Closed-form bounds for a C₁₄H₁₄ non-Kekulé diradical with one hexagon in the Hubbard model

The molecule is C₁₄H₁₄, with the SMILES [CH2]C(=CC=C)C(=C)c1cccc([CH2])c1. Its 14 carbons, numbered in that order, have one π orbital each, and the 14 bonds are 1–2–3–4–5, 6–7, 8–9–10–11–12–13, 2–6, 6–8, 8–14 and 12–14. The Hamiltonian is H = −t Σ hᵢⱼ + U Σ nᵢ↑nᵢ↓, where hᵢⱼ = Σσ (c†ᵢσ cⱼσ + h.c.) hops along a bond. Here t = 1 and U = 2, so energies are in units of t.

We bracket E₀, the lowest energy of this finite lattice model with 14 π electrons, from the bond graph and its spectrum. Working figures are rounded, while bounds come from interval arithmetic.

Bounds are rounded outwards (lower ones down, upper ones up), and working figures to the nearest. Gaps and percentages come from the printed bounds, and a percentage after “at least” is rounded down.

The graph is bipartite, with the eight atoms 1, 3, 5, 6, 9, 11, 13 and 14 on one sublattice and six on the other, so by Lieb's theorem the ground state has spin 1. Its adjacency matrix A has two zero eigenvalues, and the others are ±x, where y = x² solves y⁶ − 14y⁵ + 73y⁴ − 179y³ + 215y² − 117y + 21 = 0. So x = 2.2973, 1.9420, 1.4772, 1.1963, 1 and 0.5813. Dropping the repulsion gives E₀ ≥ −2Σx ≥ −16.989.

At half filling the repulsion equals Σ(nᵢ − 1)². Shared equally among each atom's bonds, it leaves 14 dimers, whose lowest states are singlets at w/2 − √(w²/4 + 4), with w the mean of 2/degree over the two ends.

degrees | bonds | w | energy ≥
1 and 2 | 1 | 3/2 | −1.3861
1 and 3 | 3 | 4/3 | −1.4416
2 and 2 | 3 | 1 | −1.5616
2 and 3 | 5 | 5/6 | −1.6263
3 and 3 | 2 | 2/3 | −1.6943

These add up to −21.9158, worse than dropping the repulsion. Give each atom all of its repulsion and half of each hop. Its d neighbours act as one orbital with hopping √d/2, so that star's lowest energy is 0.5 − √(0.25 + d). With four of degree 1, six of degree 2 and four of degree 3, E₀ ≥ −4×0.6181 − 6×1.0000 − 4×1.3028 = −13.6836.

Langer and Mattis's bound splits H − 7 by spin, into two copies of Tσ + 0.5Σsᵢ(nᵢσ − ½), where Tσ is one spin's hopping and sᵢ = 2nᵢ,−σ − 1 = ±1 is conserved. With s the diagonal matrix of those signs, each is at least −½tr√(A² + 0.25 − 0.5(As + sA)). Changing sign on one sublattice reverses only the last term, so by concavity it can be dropped:
E₀ ≥ 7 − tr√(A² + 0.25) ≈ 7 − 2(2.3511 + 2.0053 + 1.5595 + 1.2966 + 1.1180 + 0.7668) − 2×0.5 = −12.1946, and the certified bound is E₀ ≥ −12.195.

For upper bounds, let the two spins fill the negative levels of −A with opposite staggered potentials ±Δ. At Δ = 0.4, with ω = √(x² + Δ²), each eigenvalue ±x contributes −x²/ω to the hopping energy and Δ/ω to the total staggered moment.

x | eigenvalues | ω | x²/ω | Δ/ω
2.2973 | 2 | 2.3319 | 2.2632 | 0.1715
1.9420 | 2 | 1.9828 | 1.9020 | 0.2017
1.4772 | 2 | 1.5304 | 1.4258 | 0.2614
1.1963 | 2 | 1.2614 | 1.1346 | 0.3171
1.0000 | 2 | 1.0770 | 0.9285 | 0.3714
0.5813 | 2 | 0.7056 | 0.4789 | 0.5669
0.0000 | 2 | 0.4000 | 0.0000 | 1.0000

The hopping energy is −16.2660, and the moment per atom is m = 0.41286. Each atom's double occupancy is (1 − mᵢ²)/4, and uneven moments only lower the total, so this spin-density wave's repulsion is at most 7(1 − m²) ≈ 5.8068, and E₀ ≤ −10.459. A self-consistent unrestricted determinant reaches −10.611, with |n↑ − n↓| = 0.75 (13), 0.65 (1), 0.60 (5), 0.53 (7), 0.49 (3), 0.35 (14), 0.32 (4, 11), 0.30 (9), 0.29 (2, 6), 0.21 (10, 12) and 0.20 (8) on the atoms in brackets.

A product of singlets puts the six-electron ground state on the hexagon {8, 9, 10, 11, 12, 14} (at most −5.4094) and the two-electron one on 2–3, 4–5 and 6–7 (1 − √5 = −1.2361 each), and leaves one electron on each of atoms 1 and 13. The other five bonds average to zero, so E₀ ≤ −9.117.

With the unrestricted determinant, −12.195 ≤ E₀ ≤ −10.611, a gap of 15% of that state's binding energy from separate atoms. A matrix-product state of bond dimension 200 reaches −11.418, so at least 50% of that gap is on the upper side. Redoing the closed-form constructions at other U gives:

U | E₀ ≥ | ≤ spin-density wave | ≤ product of singlets | gap to the best of these
0.5 | −15.569 | −15.281 | −12.571 | 1.9%
1 | −14.306 | −13.600 | −11.285 | 5.2%
4 | −9.208 | −6.401 | −6.153 | 44%
8 | −5.939 | −3.416 | −3.464 | 71%
16 | −3.327 | −1.739 | −1.798 | 85%